Quenched free energy of a disordered three-leg Ising ladder

Ising spins ± sit on an infinite three-leg ladder. A step adds a row of three, with weight x for each equal pair along a leg, u if its first two spins are equal and v if its last two are. Steps are independently of type A with u = 6 or B with u = 3, with probabilities 3/4 and 1/4, and x = 3 and v = 1 throughout. Bound γ = lim ⟨ln Z⟩/N = −βf per step.

Bounds are rounded outwards (lower ones down, upper ones up), as are the least and greatest ratios below. Gaps come from the printed numbers.

The state is the last row up to reversal of all spins, +++, ++−, +−− or +−+. From the old state (row) to the new (column), the transfer matrices are A = [168 72 12 12; 72 168 12 12; 72 72 28 12; 72 72 12 28] and B = [84 36 12 12; 36 84 12 12; 36 36 28 12; 36 36 12 28].

By Jensen, averaging Z itself bounds γ from above: (3/4)A + (1/4)B = [147 63 12 12; 63 147 12 12; 63 63 28 12; 63 63 12 28] has the characteristic polynomial λ⁴ − 350λ³ + 31720λ² − 873600λ + 7225344 and top eigenvalue 125 + √10249 ≈ 226.2373, so γ ≤ 5.4216. Multiplying each type's matrix by some c > 0 only adds ⟨ln c⟩ to γ, but can improve this annealed bound (Morita). Annealing shifts the types' frequencies to 0.849 and 0.151, and c = (5, 9) counters that. It gives [819 351 72 72; 351 819 72 72; 351 351 168 72; 351 351 72 168], with eigenvalue 705 + 3√35257 ≈ 1268.3054, and subtracting (3/4) ln 5 + (1/4) ln 9 leaves γ ≤ 5.3891. Such weights on runs of 2, 3 and 4 steps give 5.3889330, 5.3889330 and 5.3889330. From below, ln Z is convex in the entries' logarithms, so each entry may be replaced by its geometric mean: [141.2706 60.54454 12 12; 60.54454 141.2706 12 12; 60.54454 60.54454 28 12; 60.54454 60.54454 12 28] has eigenvalue 218.1299, and γ ≥ 5.3850.

End the product of matrices with the column e = (3, 3, 2, 2), which doesn't change γ. A step M after the k steps W multiplies Z by a weighted mean of the ratios of WMe's components to We's, whatever came earlier. So the mean logarithms of the least and greatest ratio bound γ.
k = 0: Ae = (768, 768, 512, 512): 256; Be = (408, 408, 296, 296): 136 to 148. So (3/4) ln 256 + (1/4) ln 136 ≤ γ ≤ (3/4) ln 256 + (1/4) ln 148, or 5.387 ≤ γ ≤ 5.409.
k = 1: AAe = (196608, 196608, 131072, 131072): 256; ABe = (105024, 105024, 70592, 70592): 547/4 to 1103/8; BAe = (104448, 104448, 75776, 75776): 256; BBe = (56064, 56064, 41216, 41216): 2336/17 to 5152/37. So (3/4) ln 256 + (3/16) ln(547/4) + (1/16) ln(2336/17) ≤ γ ≤ (3/4) ln 256 + (3/16) ln(1103/8) + (1/16) ln(5152/37), or 5.3887 ≤ γ ≤ 5.3911.
k = 2: AAAe = (50331648, 50331648, 33554432, 33554432): 256; AABe = (26899968, 26899968, 17947136, 17947136): 136.820 to 136.926; ABAe = (26886144, 26886144, 18071552, 18071552): 256; ABBe = (14444544, 14444544, 9721856, 9721856): 137.535 to 137.719; BAAe = (26738688, 26738688, 19398656, 19398656): 256; BABe = (14297088, 14297088, 10385408, 10385408): 2327/17 to 5071/37; BBAe = (14352384, 14352384, 10551296, 10551296): 256; BBBe = (7716864, 7716864, 5685248, 5685248): 137.643 to 137.938. The unrounded ratios give 5.38890 ≤ γ ≤ 5.38918.

Gaps are relative to the plain annealed bound's excess over the last row's midpoint, 0.0327.
k | sequences | γ ≥ | γ ≤ | gap | time
2 | 8 | 5.38890 | 5.38918 | 0.86% | <0.01 s
3 | 16 | 5.388930 | 5.388960 | 0.092% | <0.01 s
4 | 32 | 5.3889326 | 5.3889360 | 0.010% | <0.01 s
5 | 64 | 5.38893291 | 5.38893328 | 0.0011% | <0.01 s

The periodic chain AABA grows at 5.3886 per step, below γ. Long pure stretches, with eigenvalues 256 and 80 + 16√13, give 5.3901, above γ.